A sum of squares for spinless fermions on an open chain of six sites

The c are fermion operators, and n = c†c. There are N particles. Enclose the lowest eigenvalue E₀ of
  H = −n₁n₂ − n₂n₃ − n₃n₄ − n₄n₅ − n₅n₆ − (2c†₁c₂ + 2c†₂c₃ + 2c†₃c₄ + 2c†₄c₅ + 2c†₅c₆ + h.c.); N = 3

Bounds are rounded outwards (lower ones down, upper ones up). Unless stated otherwise, percentages come from the rounded numbers as printed.

The aim is to write the energy as a constant plus squares A†A, whose means cannot be negative. H is unchanged by complex conjugation and the site permutation (1 6)(2 5)(3 4). Average the ground state over the group that these generate, and write ≃ between operators that then have equal means. Then H ≃ −8c†₁c₂ − 8c†₂c₃ − 4c†₃c₄ − 2n₁n₂ − 2n₂n₃ − n₃n₄. Take
  A₁ = 2c₁ − 6c₂ + 4c₃ − 4c₄ + c₆ + 4n₁c₂
    A₁†A₁ = 4n₁ + 36n₂ + 16n₃ + 16n₄ + n₆ − 32n₁n₂ − (12c†₁c₂ − 8c†₁c₃ + 8c†₁c₄ − 2c†₁c₆ + 24c†₂c₃ − 24c†₂c₄ + 6c†₂c₆ + 16c†₃c₄ − 4c†₃c₆ + 4c†₄c₆ − 16n₁c†₂c₃ + 16n₁c†₂c₄ − 4n₁c†₂c₆ + h.c.) ≃ 5n₁ + 36n₂ + 32n₃ − 24c†₁c₂ + 8c†₁c₃ − 8c†₁c₄ − 12c†₁c₅ + 4c†₁c₆ − 48c†₂c₃ + 48c†₂c₄ − 32c†₃c₄ − 32n₁n₂ + 32n₁c†₂c₃ − 32n₁c†₂c₄ + 8n₁c†₂c₆
  A₂ = c†₁ − 4c†₃ − 11c†₄ − 12c†₅ − c†₆ + 8n₆c†₅
    A₂†A₂ = 283 − n₁ − 16n₃ − 121n₄ − 144n₅ − 129n₆ + 128n₅n₆ + (4c†₁c₃ + 11c†₁c₄ + 12c†₁c₅ + c†₁c₆ − 44c†₃c₄ − 48c†₃c₅ − 4c†₃c₆ − 132c†₄c₅ − 11c†₄c₆ − 4c†₅c₆ − 8n₆c†₁c₅ + 32n₆c†₃c₅ + 88n₆c†₄c₅ + h.c.) ≃ 283 − 130n₁ − 144n₂ − 137n₃ − 8c†₁c₂ − 14c†₁c₃ + 14c†₁c₄ + 24c†₁c₅ + 2c†₁c₆ − 264c†₂c₃ − 96c†₂c₄ − 88c†₃c₄ + 128n₁n₂ + 176n₁c†₂c₃ + 64n₁c†₂c₄ − 16n₁c†₂c₆
  A₃ = 5n₅c†₆ + 6n₆c†₅
    A₃†A₃ = 25n₅ + 36n₆ − 61n₅n₆ − (30c†₅c₆ + h.c.) ≃ 36n₁ + 25n₂ − 60c†₁c₂ − 61n₁n₂
  A₄ = n₂ − 2c†₂c₃ + 2n₁n₂
    A₄†A₄ = n₂ + 4n₃ + 8n₁n₂ − 4n₂n₃ − (2c†₂c₃ + 4n₁c†₂c₃ + h.c.) ≃ n₂ + 4n₃ − 4c†₂c₃ + 8n₁n₂ − 4n₂n₃ − 8n₁c†₂c₃
  A₅ = n₃ − c†₃c₄ − n₃n₄
    A₅†A₅ = n₃ + n₄ − 2n₃n₄ − (c†₃c₄ + h.c.) ≃ 2n₃ − 2c†₃c₄ − 2n₃n₄
  (Σn − 3) ≃ −3 + 2n₁ + 2n₂ + 2n₃, whose mean is 0
Let W = 2A₁†A₁ + A₂†A₂ + 7A₃†A₃ + 30A₄†A₄ + 45A₅†A₅ − 66(Σn − 3), and compare it with the energy term by term:
operator | coefficient in W | in 60H
c†₁c₂ | 2·(−24) − 8 + 7·(−60) = −476 | −480
c†₂c₃ | 2·(−48) − 264 + 30·(−4) = −480 | −480
c†₃c₄ | 2·(−32) − 88 + 45·(−2) = −242 | −240
n₁n₂ | 2·(−32) + 128 + 7·(−61) + 30·8 = −123 | −120
n₂n₃ | 30·(−4) = −120 | −120
n₃n₄ | 45·(−2) = −90 | −60
n₁ | 2·5 − 130 + 7·36 − 66·2 = 0 | 0
c†₁c₃ | 2·8 − 14 = 2 | 0
c†₁c₄ | 2·(−8) + 14 = −2 | 0
c†₁c₆ | 2·4 + 2 = 10 | 0
n₂ | 2·36 − 144 + 7·25 + 30 − 66·2 = 1 | 0
c†₂c₄ | 2·48 − 96 = 0 | 0
c†₁c₅ | 2·(−12) + 24 = 0 | 0
n₃ | 2·32 − 137 + 30·4 + 45·2 − 66·2 = 5 | 0
n₁c†₂c₃ | 2·32 + 176 + 30·(−8) = 0 | 0
n₁c†₂c₄ | 2·(−32) + 64 = 0 | 0
n₁c†₂c₆ | 2·8 − 16 = 0 | 0
1 | 283 − 66·(−3) = 481 | 0
So 60H ≃ W − 481 − n₂ − 5n₃ − 4c†₁c₂ − 2c†₁c₃ + 2c†₁c₄ − 10c†₁c₆ + 2c†₃c₄ + 3n₁n₂ + 30n₃n₄. As ⟨W⟩ ≥ 0 and products of n's have means in [0, 1] and the other terms in [−½, ½], E₀ ≥ (−481 − 1 − 5 − 2 − 1 − 1 − 5 − 1)/60 = −497/60 ≥ −8.2834.

For an upper bound, take the state (unnormalized; a ket lists its sites' occupations, and its own creation operators stand in the order of those sites):
  4|101100⟩ + 7|101010⟩ + 5|101001⟩ + 6|100110⟩ + 5|100101⟩ + 4|011100⟩ + 7|011010⟩ + 6|011001⟩ + 7|010110⟩ + 7|010101⟩ + 4|001110⟩ + 4|001101⟩ on sites 1, 2, 3, 4, 5 and 6, with ⟨c†₁c₂⟩ = ⟨c†₅c₆⟩ = 86/191, ⟨c†₂c₃⟩ = ⟨c†₄c₅⟩ = 28/191, ⟨c†₃c₄⟩ = 79/191, ⟨n₁n₂⟩ = ⟨n₅n₆⟩ = 0, ⟨n₂n₃⟩ = ⟨n₄n₅⟩ = 101/382, ⟨n₃n₄⟩ = 32/191
This gives −8·(86/191) − 8·(28/191) − 4·(79/191) = −1228/191 from the hopping and −2·(101/382) − 32/191 = −133/191 from the interaction. So ⟨H⟩ = −1361/191 ≤ −7.1256.

Hence −8.2834 ≤ E₀ ≤ −7.1256, a gap of 18% of the energy that the trial state gains by hopping (6.429). Numerically (uncertified) E₀ ≈ −7.6506, so the lower bound has 55% of the slack. Of the unrounded lower bound's slack in the ground state, in shares rounded to add up, the squares in turn hold 15%, 19%, 3%, 23%, 2%, and the leftover terms 38%.